One electron on the bare nuclei of C₃H₆FP (SMILES C=CC(F)P)

The 11 nuclei of C₃H₆FP are fixed by this idealized Z-matrix, in bohr and degrees:
C1
C2 C1 2.55
C3 C2 2.8 C1 125
F4 C3 2.55 C2 112 C1 140
P5 C3 3.4 C2 104 C1 −115
H6 C1 2.05 C2 121 C3 180
H7 C1 2.05 C2 122 C3 0
H8 C2 2.05 C1 118 H6 0
H9 C3 2.05 C2 115 C1 15
H10 P5 2.65 C3 97 C2 −165
H11 P5 2.65 C3 97 C2 −70
One nonrelativistic electron in ℝ³ has H = −½Δ − Σ Zᵢ/rᵢ in atomic units. We enclose the deepest levels of this ion, C₃H₆FP⁴⁷⁺.

Bounds are rounded outwards (lower ones down, upper ones up). Percentages come from the printed numbers.

Near a nucleus Z, the other 10 attract by Φ + U₁ + U₂ + …, where the multipole Uₗ has the angular mean square (Mₗrˡ)²/(2l+1), so M₁ is the field. Its 1s level should be near e = −Z²/2 − Φ. Distances are shown rounded, but all sums use them unrounded.
F4: Φ = 6/6.69 + 6/4.44 + 6/2.55 + 15/4.53 + 1/8.32 + 1/7.44 + 1/4.93 + 1/3.75 + 1/4.63 + 1/4.54 ≈ 9.073, so e ≈ −49.573. The fields, 0.92 from C3, 0.73 from P5, 0.30 from C2, 0.13 from C1 and 6 more, combine to M₁ = 1.98; M₂ = 0.462 and M₃ = 0.137.
P5: Φ = 6/6.85 + 6/4.90 + 6/3.4 + 9/4.53 + 1/8.42 + 1/7.49 + 1/5.46 + 1/4.71 + 2×1/2.65 ≈ 7.254, so e ≈ −119.754. The fields, 0.52 from C3, 0.44 from F4, 0.25 from C2, 0.14 from H10 and 6 more, combine to M₁ = 1.29; M₂ = 0.206 and M₃ = 0.064.

Cutting space into disjoint balls and their exterior, with Neumann conditions, lowers every level. For a nucleus alone in a ball of radius d, the slopes of hydrogen's regular s and p solutions at Zd give floors, in units of Z²: P (d = 1) has its first two levels above −0.501×225 and −0.126×225; F (d = 1.1) has its first two levels above −0.501×81 and −0.142×81; C (d = 0.7) has no level under −0.522×36; H (d = 0.6) has no level under −2.557. In P5's ball the others attract by at most Σ Z/(distance − 1) ≈ 6/5.85 + 6/3.90 + 6/2.4 + 9/3.53 + 1/7.42 + 1/6.49 + 1/4.46 + 1/3.71 + 2×1/1.65, which rounds up to 9.7. The exterior's potential is harmonic, so it is lowest on some ball's surface. For each ball, here are that attraction, the floors under its first two levels, and the floor under the potential on its surface.
ball | others | first | second | surface
C1 | 11.0 | −29.8 | – | −19.6
C2 | 14.1 | −32.9 | – | −22.7
C3 | 16.7 | −35.5 | – | −25.3
F4 | 12.9 | −53.5 | −24.5 | −21.1
P5 | 9.7 | −122.5 | −38.1 | −24.7
H9 (the worst H) | 14.7 | −17.3 | – | −16.4
So at most 2 levels lie under ρ = −38.1, set by P5's second level, and the ground energy is at least −122.5, against −1152 for the united atom. The balls tried give no ρ a full hartree above the 1s levels of C, so those aren't enclosed.

With that count, Temple's lower bound lies about σ²/(−38.1 − e) under the energy of a trial function with variance σ². A plain 1s has σ² ≈ M₁²/Z² + 9M₂²/2Z⁴ + 45M₃²/Z⁶. The factor 1 + Σ Uₗ(1/(lZ²) + r/((l+1)Z)), over l ≤ L, cancels those multipoles and gains about 9M₁²/4Z⁴ + 15M₂²/2Z⁶ + 525M₃²/8Z⁸.
F4: σ² ≈ 1.98²/81 + 0.462²/1458 + 0.137²/11810 ≈ 0.049, and with every remainder bounded it is at most 0.049, costing 0.049/11.5 = 0.0043. Polarizing gains 0.0013 + 3.0×10⁻⁶ + 2.9×10⁻⁸, and leaves σ² ≤ 0.00022, 1.7×10⁻⁵, 1.4×10⁻⁵ for L = 1, 2, 3.
P5: σ² ≈ 1.29²/225 + 0.206²/11250 + 0.064²/253125 ≈ 0.0074, and with every remainder bounded it is at most 0.0074, costing 0.0074/81.7 = 9.1×10⁻⁵. Polarizing gains 7.4×10⁻⁵ + 2.8×10⁻⁸ + 1.0×10⁻¹⁰, and leaves σ² ≤ 4.4×10⁻⁶, 5.7×10⁻⁸, 4.0×10⁻⁸ for L = 1, 2, 3.

Lehmann's method treats the 2 functions together: if (H−λ)(H−ρ) is negative on the span of m of them, m levels lie between λ and ρ. Terms between sites are bounded by Cauchy–Schwarz. This and Ritz's upper bounds take 0.2 s of interval arithmetic. The table has each level's enclosure without polarization, its widths before rounding as L grows, and the best enclosure.
level | near | L=0 | widths at L=1, 2, 3 | best | width/Φ
1 | P5 | [−119.753697, −119.753605] | 5×10⁻⁸, 6×10⁻¹⁰, 4×10⁻¹⁰ | [−119.753679493, −119.753679492] | 1×10⁻⁸%
2 | F4 | [−49.5774, −49.5730] | 2×10⁻⁵, 1×10⁻⁶, 1×10⁻⁶ | [−49.574410, −49.574408] | 2×10⁻⁵%

To more digits F4's e is in [−49.5730527, −49.5730526], so level 2 lies between 0.00135 and 0.00136 below it. The balls' −122.5 was 2.3% too low.